Raising a lower bound with T1 and T2 operators, a few at a time: 4 electrons in 4 orbitals of the singlet [C]=C=CN

The singlet C₃H₃N (SMILES [C]=C=CN, with its heavy atoms numbered from the left). It lies in the xy plane. Bond lengths in Å: C1–C2 1.26. We keep 4 electrons in 4 localized RHF/6-31G orbitals, and freeze the other 24. Filled in the mean field: 1 = sp(C1), 2 = π(C1–C2). Empty: 3 = πz*(C1–C2), 4 = π*(C1–C2).

Let a_p and b_p remove an up and a down electron from orbital p, and E_pq = a_p†a_q + b_p†b_q. Then H = Σ h_pq E_pq + ½ Σ (pq|rs) (E_pq E_rs − δ_qr E_ps) is defined by these rounded integrals, with h_pq = h_qp and (pq|rs) = (qp|rs) = (rs|pq). Any others are set to zero. That can drop small repulsion integrals, apart from their mean field, which we add to h. With that and the rounding, this H is only a model of the active space. Energies are in millihartree.
h11 = −1794, h22 = −1555, h33 = −1486, h44 = −1328, h24 = −195
(11|11) = 644, (11|22) = 377, (11|33) = 513, (11|44) = 464, (22|22) = 463, (22|33) = 418, (22|44) = 470, (33|33) = 542, (33|44) = 473, (44|44) = 519
(12|12) = 27, (13|13) = 76, (14|14) = 61, (23|23) = 12, (24|24) = 134, (34|34) = 21
(11|24) = 129, (22|24) = −25, (33|24) = 67, (44|24) = 21
(12|14) = 38, (23|34) = 9

E₀ is the lowest energy of this finite-basis H for N↑ = 2 up and N↓ = 2 down electrons. Write u_p = a_p†a_p and d_p = b_p†b_p for the occupations. ⟨H⟩ is linear in the moments, the expectation values of normal-ordered products, which make up the reduced density matrices (RDMs). As H is real, we can take the state to be real, so that a product and its adjoint have the same moment. We also average every state over exchanging up and down, so that ⟨d1⟩ = ⟨u1⟩ and so on. Minimizing ⟨H⟩ over all values of the moments that meet a chosen set of necessary conditions is a semidefinite program, and gives a lower bound (the variational 2-RDM method, or bootstrap).

The N-representability conditions that we impose are:
- Sum rules: ⟨(N↑ − 2)X⟩ = ⟨(N↓ − 2)X⟩ = 0, where X is 1, a_p†a_q or b_p†b_q.
- The square O†O has ⟨O†O⟩ ≥ 0 for every real combination O of the operators in a chosen basis, so that their moment matrix ⟨A†B⟩ is positive semidefinite. It has a block for each way of changing N↑ and N↓, up to exchanging them: a†a (with b†b and 1), a†b, aa, ba, a†a†, a†b†, a and a†. Complete blocks give the P (pair), Q (hole pair) and G (particle–hole) conditions.

For a cubic operator O, the three-body terms cancel in the anticommutator {O†, O} = O†O + OO†, which we take as its square. So ⟨{O†, O}⟩ ≥ 0 is one more condition on the same moments (Erdahl). Cubic operators in the basis get blocks of their own, with entries ⟨{A†, B}⟩. The blocks are a†aa (with b†ba) and b†aa, which if complete give the T2 condition, and aaa and baa, which give T1.

This H is small enough to diagonalize, so we do that first. To make a trial state, we take the main kets of the exact lowest state, and optimize and round their amplitudes. This trial state, which we don't normalize, gives an upper bound. In its kets, pq creates the singlet pair a_p†b_q† + a_q†b_p†, and pp creates a_p†b_p†.
ψ = 500|11 22⟩ − 82|11 44⟩ − 53|22 33⟩ − 27|22 44⟩ + 9|33 44⟩ + 6|11 24⟩ − 5|11 33⟩ − 4|24 33⟩
Its energy is U ≈ −4170.408, and its correlation energy, counted from its first ket, is 33. The orbitals hold 1.97, 1.95, 0.02 and 0.06 electrons. By the gap we mean U minus the lower bound, and by a gain or loss a rise or fall of the lower bound. We also use E₀ to judge our progress and decide when to stop.

We start with every linear and quadratic operator in the basis. The bound is then −4171.688.

At each step we look for single operators or small groups that would rule out the current minimizer, and shortlist them, mainly by cheap estimates that use ψ. We try each candidate by solving again, and keep the one that raises the bound most per operator. Those that we show or work through are picked afterwards: the winner, and a sample that favours large gains and violations. Choices are made before rounding, and ties or very near ties are broken arbitrarily. Gains, losses and computed bounds follow from the rounded gaps, so a very small gain or loss shows as zero. Moments, matrix entries, weights and other diagnostics are each rounded from unrounded values, so they can disagree in the last digits, or show as zero when small. Numbers are computed in floating point unless they are called proved. Proved bounds are rounded outwards, and the windows between them come from the printed numbers, as do percentages. By the minimizer we mean the optimal moments, taken near their analytic centre if they aren't unique.

The dual solution is a certificate: it writes ⟨H⟩ as the bound plus nonnegative terms, such as weighted squares. A term's slack is its value in ψ, so the slacks add up to the gap and show where the bound, or ψ, falls short. In a tight certificate, an operator's square can therefore have a large weight only if the operator nearly annihilates ψ. A certificate's split into squares isn't unique, so squares that we quote in different places can come from different splits.

Step 1. The gap is 1.280. We try 22 candidates, and show 10.
Terms with most slack, taking at most one from each block: the square of a2†a4 + b2†b4 + 0.27 u1 − 0.78 + … with weight 134 has 0.37; the square of a1†b1† + 0.18 a2†b2† + 0.12 a3†b3† + 0.08 a4†b4† + … with weight 551 has 0.22.
(a) The minimizer has ⟨u3d4⟩ = 0.009 (0.000 in ψ) and ⟨a3†b3†b4a4⟩ = 0.0098 (0.0071 in ψ; coefficient 42 in ⟨H⟩, counting every term with this moment). For A = b3†a4a2, B = b4†a3a2 and C = b2†a4a3,
⟨{A†, A}⟩ = ⟨u3⟩ + ⟨u2u4⟩ − ⟨u2d3⟩ − ⟨u3d4⟩ = 0
⟨{A†, B}⟩ = −⟨a3†b3†b4a4⟩ = −0.0098, ⟨{B†, B}⟩ = ⟨u4⟩ + ⟨u2u3⟩ − ⟨u2d4⟩ − ⟨u3d4⟩ = 0.026
⟨{A†, C}⟩ = −⟨a2†b2†b3a3⟩ = 0.022, ⟨{B†, C}⟩ = ⟨a2†b2†b4a4⟩ = −0.161, ⟨{C†, C}⟩ = ⟨u2⟩ − ⟨u2d3⟩ − ⟨u2d4⟩ + ⟨u3u4⟩ = 0.97
So O = A + B + 0.1C has ⟨{O†, O}⟩ = −0.012, against 0.0052 in ψ.
Adding b2†a4a3, b3†a4a2 and b4†a3a2 gains 0.814, though none of them helps alone.
(b) The minimizer has ⟨u3⟩ = 0.016 (0.011 in ψ) and ⟨a1†b1†b2a2⟩ = 0.0114 (0.0095 in ψ; coefficient 54 in ⟨H⟩). For A = b1a3a1 and B = b2a3a2,
⟨{A†, A}⟩ = 1 − 2⟨u1⟩ − ⟨u3⟩ + ⟨u1u3⟩ + ⟨u1d1⟩ + ⟨u1d3⟩ = 0.0013
⟨{A†, B}⟩ = ⟨a1†b1†b2a2⟩ = 0.0114, ⟨{B†, B}⟩ = 1 − 2⟨u2⟩ − ⟨u3⟩ + ⟨u2u3⟩ + ⟨u2d2⟩ + ⟨u2d3⟩ = 0.026
So O = A − 0.4B has ⟨{O†, O}⟩ = −0.0037, against 0.0011 in ψ.
Adding b1a3a1 and b2a3a2 gains 0.462, though neither helps alone.
(c) The minimizer has ⟨u2d4⟩ = 0.0013 (0.0030 in ψ). For A = b1†b2a4 and B = a2†a4a1,
⟨{A†, A}⟩ = ⟨u1⟩ − ⟨u1u2⟩ − ⟨u1d4⟩ + ⟨u2d4⟩ = 0.0013
⟨{A†, B}⟩ = −⟨a1†b1†b2a2⟩ = −0.0114, ⟨{B†, B}⟩ = ⟨u2⟩ − ⟨u1u2⟩ + ⟨u1u4⟩ − ⟨u2u4⟩ = 0.026
So O = A + 0.4B has ⟨{O†, O}⟩ = −0.0037, against 0.0014 in ψ.
Adding a2†a4a1 and b1†b2a4 gains 0.373, though neither helps alone.
Gains from other candidates: a2†a4a1, b1†b2a2 and b1†b2a4 → 0.503; b1†a3a1 → 0.018; b1†a3a2 and b2†a3a1 → 0.518; b1†a4a2 and b2†a4a1 → 0.462; b1†a4a2, b2†a4a1 and b4†a4a1 → 0.690; b2a2a1, b3a3a1 and b4a4a1 → 0.814; b1a4a1 and b2a4a2 → 0.518.
We keep b2†a4a3, b3†a4a2 and b4†a3a2. To see why b4†a3a2 and b2†a4a3 go together, note that (b4†a3a2)†|11 44⟩ = (b2†a4a3)†|11 22⟩. These kets have amplitudes −82 and 500 in ψ, so they cancel in the adjoint of b4†a3a2 + 0.16 b2†a4a3. Its square averages to 0.010 in ψ, against 0.037 for b4†a3a2 alone. The new certificate has b2†a4a3 in the square of b3†a4a2 + 0.5 b4†a3a2 + 0.07 b2†a4a3, with weight 286.

Step 2. The gap is 0.466. We try 23 candidates, and show 10.
Slack in each block or other part of the certificate, leaving out any that rounds to zero: a†a 0.231, a†b 0.038, ba 0.062, a†b† 0.132, b†aa 0.003.
(a) The minimizer has ⟨u3d4⟩ = 0.0013 (0.0004 in ψ) and ⟨u2d3⟩ = 0.0114 (0.0108 in ψ). For A = b3†a4a2, B = b1†a3a1, C = b4†a3a2 and D = b2†a4a3,
⟨{A†, A}⟩ = ⟨u3⟩ + ⟨u2u4⟩ − ⟨u2d3⟩ − ⟨u3d4⟩ = 0.00279
⟨{A†, B}⟩ = 0, ⟨{B†, B}⟩ = ⟨u1⟩ + ⟨u1u3⟩ − ⟨u1d1⟩ − ⟨u1d3⟩ = 0.00030
⟨{A†, C}⟩ = −⟨a3†b3†b4a4⟩ = −0.00741, ⟨{B†, C}⟩ = −⟨a1†b2†b1a4⟩ = 0.00065, ⟨{C†, C}⟩ = ⟨u4⟩ + ⟨u2u3⟩ − ⟨u2d4⟩ − ⟨u3d4⟩ = 0.03697
⟨{A†, D}⟩ = −⟨a2†b2†b3a3⟩ = 0.0130, ⟨{B†, D}⟩ = ⟨a1†b2†b1a4⟩ = −0.0006, ⟨{C†, D}⟩ = ⟨a2†b2†b4a4⟩ = −0.1592, ⟨{D†, D}⟩ = ⟨u2⟩ − ⟨u2d3⟩ − ⟨u2d4⟩ + ⟨u3u4⟩ = 0.960
So O = A − 0.7B + 0.5C + 0.07D has ⟨{O†, O}⟩ = −0.00025, against 0.000009 in ψ.
Adding b1†a3a1 gains 0.035.
(b) The minimizer has ⟨d1a2†a4⟩ = 0.0068 (0.0096 in ψ; coefficient 516 in ⟨H⟩) and ⟨u3⟩ = 0.0128 (0.0113 in ψ). For A = b1a4a3 and B = b1a3a2,
⟨{A†, A}⟩ = 1 − ⟨u1⟩ − ⟨u3⟩ − ⟨u4⟩ + ⟨u1d3⟩ + ⟨u1d4⟩ + ⟨u3u4⟩ = 0.0001
⟨{A†, B}⟩ = ⟨a2†a4⟩ − ⟨d1a2†a4⟩ − ⟨u3a2†a4⟩ = 0.00065, ⟨{B†, B}⟩ = 1 − ⟨u1⟩ − ⟨u2⟩ − ⟨u3⟩ + ⟨u1d2⟩ + ⟨u1d3⟩ + ⟨u2u3⟩ = 0.0003
So O = A − 0.9B has ⟨{O†, O}⟩ = −0.00083, against 0 in ψ.
Adding b1a3a2 and b1a4a3 gains 0.033, though neither helps alone.
Gains from other candidates: b1†b2a2, b1†b2a4 and b4†b2a1 → 0.063; b2†a3a2 → 0.077; b4†a4a3 → 0.034; b2a2a1, b2a4a1 and b4a4a1 → 0.027; b1a3a1 and b2a3a2 → 0.013; b1a3a1, b2a3a2 and b2a4a3 → 0.123; b2a3a1 and b4a3a1 → 0.044; b2a3a2 and b4a3a2 → 0.020.
We keep b2†a3a2, which takes two electrons from π(C1–C2) and πz*(C1–C2) and puts one into π(C1–C2).

Step 3. The gap is 0.389. We try 22 candidates, and show 8.
Terms with most slack: the square of a2†a4 + b2†b4 + 0.16 a4†a2 − 0.27 + … with weight 151 has 0.13; the square of a1†b1† + 0.11 a3†b3† + 0.07 a2†b4† + 0.07 a4†b2† + … with weight 399 has 0.09.
(a) The minimizer has ⟨a2†b4†b3a3⟩ = −0.0012 (−0.0005 in ψ; coefficient 36 in ⟨H⟩) and ⟨u3d4⟩ = 0.0013 (0.0004 in ψ). For A = b4†a4a3, B = b2†a3a2 and C = b3†a4a2,
⟨{A†, A}⟩ = ⟨u4⟩ + ⟨u3u4⟩ − ⟨u3d4⟩ − ⟨u4d4⟩ = 0.0003
⟨{A†, B}⟩ = ⟨a2†b4†b2a4⟩ = 0.00011, ⟨{B†, B}⟩ = ⟨u2⟩ + ⟨u2u3⟩ − ⟨u2d2⟩ − ⟨u2d3⟩ = 0.0006
⟨{A†, C}⟩ = −⟨a2†b4†b3a3⟩ = 0.00125, ⟨{B†, C}⟩ = −⟨a2†b4†b3a3⟩ = 0.0012, ⟨{C†, C}⟩ = ⟨u3⟩ + ⟨u2u4⟩ − ⟨u2d3⟩ − ⟨u3d4⟩ = 0.0028
So O = A + 0.7B − 0.7C has ⟨{O†, O}⟩ = −0.00081, against 0.00073 in ψ.
Adding b4†a4a3 gains 0.083.
(b) The minimizer has ⟨u3d4⟩ = 0.0013 (0.0004 in ψ) and ⟨u2d3⟩ = 0.0114 (0.0108 in ψ). For A = b3†a4a2, B = b4†a3a2, C = b1†a3a1 and D = b2†a4a3,
⟨{A†, A}⟩ = ⟨u3⟩ + ⟨u2u4⟩ − ⟨u2d3⟩ − ⟨u3d4⟩ = 0.002829
⟨{A†, B}⟩ = −⟨a3†b3†b4a4⟩ = −0.007424, ⟨{B†, B}⟩ = ⟨u4⟩ + ⟨u2u3⟩ − ⟨u2d4⟩ − ⟨u3d4⟩ = 0.03696
⟨{A†, C}⟩ = 0, ⟨{B†, C}⟩ = −⟨a1†b2†b1a4⟩ = 0.00046, ⟨{C†, C}⟩ = ⟨u1⟩ + ⟨u1u3⟩ − ⟨u1d1⟩ − ⟨u1d3⟩ = 0.00046
⟨{A†, D}⟩ = −⟨a2†b2†b3a3⟩ = 0.01291, ⟨{B†, D}⟩ = ⟨a2†b2†b4a4⟩ = −0.15933, ⟨{C†, D}⟩ = ⟨a1†b2†b1a4⟩ = −0.0005, ⟨{D†, D}⟩ = ⟨u2⟩ − ⟨u2d3⟩ − ⟨u2d4⟩ + ⟨u3u4⟩ = 0.960
So O = A + 0.5B − 0.4C + 0.07D has ⟨{O†, O}⟩ = −0.000079, against 0.0000087 in ψ.
Adding b1†a3a1 gains 0.019.
Gains from other candidates: a4†a2a1, b1†b2a2 and b1†b4a2 → 0.075; b1a3a1, b2a3a2 and b4a4a3 → 0.119; b1a3a1 and b4a4a3 → 0.077; b2a3a1 and b4a3a1 → 0.034; b1a4a1, b2a4a2 and b3a4a3 → 0.090; b1a3a2 and b1a4a3 → 0.023.
We keep b4†a4a3, which takes two electrons from πz*(C1–C2) and π*(C1–C2) and puts one into π*(C1–C2).

Step 4. The gap is 0.306. We try 22 candidates, and show 9.
(a) The minimizer has ⟨u1a2†a4⟩ = 0.0084 (0.0096 in ψ; coefficient 364 in ⟨H⟩). For A = b1†a4a2, B = b2†a2a1 and C = b2†a4a1,
⟨{A†, A}⟩ = ⟨u1⟩ − ⟨u1d2⟩ − ⟨u1d4⟩ + ⟨u2u4⟩ = 0.00248
⟨{A†, B}⟩ = ⟨a1†b1†b4a2⟩ = 0.00072, ⟨{B†, B}⟩ = ⟨u2⟩ + ⟨u1u2⟩ − ⟨u1d2⟩ − ⟨u2d2⟩ = 0.0003
⟨{A†, C}⟩ = −⟨a1†b1†b2a2⟩ = −0.0101, ⟨{B†, C}⟩ = ⟨u1a2†a4⟩ − ⟨d2a2†a4⟩ = −0.0037, ⟨{C†, C}⟩ = ⟨u2⟩ + ⟨u1u4⟩ − ⟨u1d2⟩ − ⟨u2d4⟩ = 0.037
So O = A + 0.7B + 0.3C has ⟨{O†, O}⟩ = −0.00065, against 0.00042 in ψ.
Adding b1†a4a2, b2†a2a1 and b2†a4a1 gains 0.037, though none of them helps alone.
(b) The minimizer has ⟨u3⟩ = 0.0124 (0.0113 in ψ). For A = b1a3a1, B = b2a3a2 and C = b4a4a3,
⟨{A†, A}⟩ = 1 − 2⟨u1⟩ − ⟨u3⟩ + ⟨u1u3⟩ + ⟨u1d1⟩ + ⟨u1d3⟩ = 0.00248
⟨{A†, B}⟩ = ⟨a1†b1†b2a2⟩ = 0.0101, ⟨{B†, B}⟩ = 1 − 2⟨u2⟩ − ⟨u3⟩ + ⟨u2u3⟩ + ⟨u2d2⟩ + ⟨u2d3⟩ = 0.037
⟨{A†, C}⟩ = −⟨a1†b1†b4a4⟩ = 0.054, ⟨{B†, C}⟩ = −⟨a2†b2†b4a4⟩ = 0.16, ⟨{C†, C}⟩ = 1 − ⟨u3⟩ − 2⟨u4⟩ + ⟨u3u4⟩ + ⟨u3d4⟩ + ⟨u4d4⟩ = 0.96
So O = A − 0.1B − 0.04C has ⟨{O†, O}⟩ = −0.00067, against 0.000007 in ψ.
Adding b1a3a1, b2a3a2 and b4a4a3 gains 0.096, though none of them helps alone.
(c) The minimizer has ⟨u3d3⟩ = 0.0124 (0.0113 in ψ) and ⟨u3d4⟩ = 0.0009 (0.0004 in ψ). For A = b3†a4a3,
⟨{A†, A}⟩ = ⟨u3⟩ + ⟨u3u4⟩ − ⟨u3d3⟩ − ⟨u3d4⟩ = −0.00007
So O = A has ⟨{O†, O}⟩ = −0.000070, against 0 in ψ.
Adding b3†a4a3 gains 0.005.
Gains from other candidates: b1†a3a1 → 0.004; b1†a4a3, b2†a3a1 and b4†a3a1 → 0.046; b1a2a1, b3a3a2 and b4a4a2 → 0.055; b3a2a1 → 0.005; b1a3a1, b2a3a2 and b2a4a3 → 0.037; b1a3a1 and b4a4a3 → 0.057.
We keep b1a3a1, b2a3a2 and b4a4a3. Note that (b1a3a1)†|22 44⟩ = −(b4a4a3)†|11 22⟩. These kets have amplitudes −27 and 500 in ψ, so they cancel in the adjoint of b1a3a1 − 0.054 b4a4a3. Its square averages to 0.000078 in ψ, against 0.0029 for b1a3a1 alone. The new certificate has b4a4a3 in the square of b1a3a1 − 0.09 b2a3a2 − 0.04 b4a4a3, with weight 344, and its cross terms with b4a4a3 supply 28 of the coefficient 122 of ⟨a1†b1†b4a4⟩ in ⟨H⟩.

Step 5. The gap is 0.210. We try 22 candidates, and show 10.
Terms with most slack: the square of a1†b1† + 0.13 a2†b2† + 0.11 a3†b3† + 0.08 a2†b4† + … with weight 413 has 0.09; the square of b2†a3a2 + 0.99 b4†a4a3 + 0.34 b4†a3a2 + 0.07 b3†a4a2 + … with weight 244 has 0.06.
(a) The minimizer has ⟨d1a2†a4⟩ = 0.0081 (0.0096 in ψ; coefficient 516 in ⟨H⟩). For A = b1†a2a1 and B = b1†a4a1,
⟨{A†, A}⟩ = ⟨u1⟩ + ⟨u1u2⟩ − ⟨u1d1⟩ − ⟨u1d2⟩ = −0.00005
⟨{A†, B}⟩ = ⟨u1a2†a4⟩ − ⟨d1a2†a4⟩ = 0.00026, ⟨{B†, B}⟩ = ⟨u1⟩ + ⟨u1u4⟩ − ⟨u1d1⟩ − ⟨u1d4⟩ = 0.00002
So O = A − 0.9B has ⟨{O†, O}⟩ = −0.00050, against 0 in ψ.
Adding b1†a2a1 and b1†a4a1 gains 0.034, and separately they gain 0.005 and 0.000.
(b) The minimizer has ⟨u3a2†a4⟩ = 0.0015 (0.0007 in ψ; coefficient 232 in ⟨H⟩) and ⟨u3d3⟩ = 0.0121 (0.0113 in ψ). For A = b3†a3a2, B = b3†a4a3 and C = b1†a2a1,
⟨{A†, A}⟩ = ⟨u3⟩ + ⟨u2u3⟩ − ⟨u2d3⟩ − ⟨u3d3⟩ = 0.00001
⟨{A†, B}⟩ = −⟨u3a2†a4⟩ + ⟨d3a2†a4⟩ = −0.00030, ⟨{B†, B}⟩ = ⟨u3⟩ + ⟨u3u4⟩ − ⟨u3d3⟩ − ⟨u3d4⟩ = 0.0000
⟨{A†, C}⟩ = ⟨a1†b3†b1a3⟩ = −0.00015, ⟨{B†, C}⟩ = 0, ⟨{C†, C}⟩ = ⟨u1⟩ + ⟨u1u2⟩ − ⟨u1d1⟩ − ⟨u1d2⟩ = −0.0001
So O = A + 0.8B + 0.6C has ⟨{O†, O}⟩ = −0.00069, against 0 in ψ.
Adding b1†a2a1, b3†a3a2 and b3†a4a3 gains 0.048, and separately they gain 0.005, 0.000 and 0.000.
(c) The minimizer has ⟨d1a2†a4⟩ = 0.0081 (0.0096 in ψ; coefficient 516 in ⟨H⟩) and ⟨u3⟩ = 0.0124 (0.0113 in ψ). For A = b1a4a3 and B = b1a3a2,
⟨{A†, A}⟩ = 1 − ⟨u1⟩ − ⟨u3⟩ − ⟨u4⟩ + ⟨u1d3⟩ + ⟨u1d4⟩ + ⟨u3u4⟩ = −0.00005
⟨{A†, B}⟩ = ⟨a2†a4⟩ − ⟨d1a2†a4⟩ − ⟨u3a2†a4⟩ = 0.00026, ⟨{B†, B}⟩ = 1 − ⟨u1⟩ − ⟨u2⟩ − ⟨u3⟩ + ⟨u1d2⟩ + ⟨u1d3⟩ + ⟨u2u3⟩ = 0.00002
So O = A − 0.9B has ⟨{O†, O}⟩ = −0.00050, against 0 in ψ.
Adding b1a3a2 and b1a4a3 gains 0.034, and separately they gain 0.000 and 0.005.
Gains from other candidates: b1†b3a1 → 0.003; b1†a3a1 → 0.003; b3†a3a2 and b3†a4a3 → 0.028; b3†a3a2, b3†a4a3 and b4†a4a2 → 0.031; b3a2a1, b4a3a1 and b3a4a1 → 0.031; b3a2a1 and b3a4a1 → 0.028; b4a3a2 → 0.006.
We keep b1†a2a1 and b1†a4a1. The new certificate has b1†a2a1 in the square of b1†a2a1 − 0.81 b1†a4a1, with weight 131, and its cross terms with b1†a2a1 supply 213 of the coefficient 516 of ⟨d1a2†a4⟩ in ⟨H⟩.

Step 6. The gap is 0.176. We try 15 candidates, and show 8.
Slack by part: a†a 0.019, a†b 0.002, ba 0.024, a†b† 0.097, b†aa 0.033, baa 0.001.
(a) The minimizer has ⟨u3d3⟩ = 0.0120 (0.0113 in ψ) and ⟨u2d3⟩ = 0.0115 (0.0108 in ψ). For A = b3†a3a2 and B = b1†a2a1,
⟨{A†, A}⟩ = ⟨u3⟩ + ⟨u2u3⟩ − ⟨u2d3⟩ − ⟨u3d3⟩ = −0.00005
⟨{A†, B}⟩ = ⟨a1†b3†b1a3⟩ = −0.00016, ⟨{B†, B}⟩ = ⟨u1⟩ + ⟨u1u2⟩ − ⟨u1d1⟩ − ⟨u1d2⟩ = 0.00003
So O = A + 0.8B has ⟨{O†, O}⟩ = −0.00029, against 0 in ψ.
Adding b3†a3a2 gains 0.014.
(b) The minimizer has ⟨u3⟩ = 0.0122 (0.0113 in ψ) and ⟨u1a2†a4⟩ = 0.0086 (0.0096 in ψ; coefficient 364 in ⟨H⟩). For A = b3a4a1 and B = b3a2a1,
⟨{A†, A}⟩ = 1 − ⟨u1⟩ − ⟨u3⟩ − ⟨u4⟩ + ⟨u1u4⟩ + ⟨u1d3⟩ + ⟨u3d4⟩ = −0.00005
⟨{A†, B}⟩ = −⟨a2†a4⟩ + ⟨u1a2†a4⟩ + ⟨d3a2†a4⟩ = −0.00016, ⟨{B†, B}⟩ = 1 − ⟨u1⟩ − ⟨u2⟩ − ⟨u3⟩ + ⟨u1u2⟩ + ⟨u1d3⟩ + ⟨u2d3⟩ = 0.00017
So O = A + 0.5B has ⟨{O†, O}⟩ = −0.00017, against 0 in ψ.
Adding b3a2a1 and b3a4a1 gains 0.011, and separately they gain 0.000 and 0.002.
Gains from other candidates: b4†a4a2 → 0.003; b3a2a1, b4a3a1 and b3a4a1 → 0.012; b4a3a1 and b3a4a1 → 0.005; b3a4a1 and b1a4a3 → 0.014; b4a3a2 → 0.003; b2a4a3 → 0.003.
We keep b3†a3a2, which takes two electrons from π(C1–C2) and πz*(C1–C2) and puts one into πz*(C1–C2). The new certificate has b3†a3a2 in the square of b1†a2a1 + 0.36 b3†a3a2 − 0.32 b1†a4a1, with weight 242.

Step 7. The gap is 0.162. We try 20 candidates, and show 4.
Gains from some candidates: d1a1, b1†b3a3, b1†b4a4, d2a1 and d4a1 → 0.010; b1†a4a2, b2†a2a1 and b2†a4a1 → 0.000; b3†a4a3 → 0.001; b4†a4a2 → 0.001.
A larger group can help where its members can't. So when progress is slow, we may also add many of a block's operators at once, and repeatedly drop those that the certificate needs least. Of the groups along the way that are small enough for one step (never over 14) and keep over 15% of the gain that the pruning starts with, we take the one that gains most per operator. Blocks that are hardly violated or lack fewer than four operators are left out. A dash means that the operators added gain too little to be worth pruning, or that pruning left no such group. In block a†aa the pruning starts from only 64 of the missing operators.
block | lowest eigenvalue if complete | missing operators | gain from all | group left by pruning | its gain | per operator
a†aa | −0.00067 | 88 | 0.160 | u2a1, a2†a4a1, u3a1, u4a1, d1a1, b1†b4a2, b1†b3a3, b1†b4a4, b2†b4a1, b4†b2a1 | 0.129 | 0.013
b†aa | −0.000065 | 16 | 0.003 | – | – | –
baa | −0.000065 | 21 | 0.003 | – | – | –
We keep u2a1, a2†a4a1, u3a1, u4a1, d1a1, b1†b4a2, b1†b3a3, b1†b4a4, b2†b4a1 and b4†b2a1.

With 21 operators added, the bound is −4170.441 and the gap is 0.033. We stop here, because little is left to gain in this way.

Gains from completing one block: a†aa → 0.031; b†aa → 0.015; aaa → 0.000; baa → 0.015.
Completing every cubic block would leave a gap of 0.002.

To see which of the first 6 choices still matter, we take each out of the final basis in turn:
operators | gain when added | loss if removed now
b2†a4a3, b3†a4a2, b4†a3a2 | 0.814 | 0.085
b2†a3a2 | 0.077 | 0.009
b4†a4a3 | 0.083 | 0.005
b1a3a1, b2a3a2, b4a4a3 | 0.096 | 0.024
b1†a2a1, b1†a4a1 | 0.034 | 0.007
b3†a3a2 | 0.014 | 0.003

A cheaper search takes the candidate with the highest score per operator at each step, without trying the others. Let −v be the lowest eigenvalue that the candidate's block would have at the minimizer, and s the average in ψ of that eigenvector's square. From the same start, each score picks up to 21 operators, and stops sooner if it finds no candidate that fits. These are its picks, and the gap after each:
By the violation v: b2†a4a3, b3†a4a2 and b4†a3a2 → 0.466; b2†a3a2 → 0.389; b4†a4a3 → 0.306; b1†a4a2 and b4†a2a1 → 0.249; b1†a3a1 → 0.247; b2†a4a1 → 0.207; b3†a3a2 and b3†a4a3 → 0.181; b1†a2a1 → 0.161; b4†a4a2 → 0.161; b2†a2a1 → 0.160; b1†a4a1 → 0.160; b1†a3a2, b2†a3a1, b3†a2a1 and b3†a4a1 → 0.160; b1†a4a3 and b4†a3a1 → 0.159.
By the relative violation v/(v + s): b1†b2a1 → 1.279; b1†b4a1 → 1.250; b3†b2a3 → 1.248; b3†b4a3 → 1.247; b1†a3a1 → 1.238; b4†a4a2 → 1.236; b1†a2a1 → 1.235; b1†a4a1 → 1.223; b2†a4a2 → 1.210; b3†a3a2 → 1.187; b3†a4a3 → 1.179; b1a2a1 and b4a4a2 → 0.891; b3a3a2 → 0.846; b2a4a2 → 0.843; b1a4a1 → 0.589; b3a4a3 → 0.264; b2†a3a2, b2†a4a3, b3†a4a2 and b4†a3a2 → 0.176.
By their product v²/(v + s): b2†a4a3, b3†a4a2 and b4†a3a2 → 0.466; b2†a3a2 → 0.389; b1†a4a2 and b4†a2a1 → 0.312; b4†a4a3 → 0.249; b2†a4a1 → 0.210; b3†a3a2 and b3†a4a3 → 0.182; b4†a4a2 → 0.179; b1†a2a1 → 0.161; b2†a2a1 → 0.160; b1†a4a1 → 0.160; b1†a3a2, b1†a4a3, b3†a4a1 and b4†a3a1 → 0.159.
The search above, which also added many operators at once and pruned them, left 0.033 after 21 operators.

The sum-of-squares certificate for the conditions that we chose, rounded to rational numbers and verified in exact arithmetic, proves E₀ ≥ −4170.441. These are some of its main squares:
weight | operator | slack
372 | a2†b4 + 0.48 a4†b4 + 0.31 a2†b2 − 0.25 a1†b1 + … | 0.001
145 | b2†b4 + 0.39 d2 − 0.33 u2 + 0.28 d4 + … | 0.002
290 | b1a3a1 − 0.08 b2a3a2 − 0.04 b4a4a3 | 0.0001
198 | b2†a3a2 + 0.73 b4†a4a3 + 0.27 b4†a3a2 + 0.19 b3†a4a2 + … | 0.003
147 | d1a1 − 0.98 u2a1 − 0.97 u4a1 − 0.75 u3a1 + … | 0.008
72 | b3†a4a2 + 0.5 b4†a3a2 − 0.29 b4†a4a3 + 0.07 b2†a4a3 | <0.0001
Since b1a3a1 takes an electron from the nearly empty πz*(C1–C2), and its adjoint puts an electron into the nearly full sp(C1), both nearly annihilate ψ, and its square averages to only 0.0029 there.
Note that u2a1|11 22⟩ = d1a1|11 22⟩. So this ket of ψ is annihilated by u2a1 − d1a1. Its square averages to 0.040 in ψ, against 1.0 for u2a1 alone.
Since b3†a4a2 takes an electron from the nearly empty π*(C1–C2), and its adjoint takes an electron from the nearly empty πz*(C1–C2), both nearly annihilate ψ, and its square averages to only 0.0029 there.

With the trial state, we have proved −4170.441 ≤ E₀ ≤ −4170.407, a window of 0.034, or 0.10% of ψ's correlation energy. Our earlier diagonalization gave E₀ ≈ −4170.409, so the lower bound is off by 0.032 and the upper by 0.002.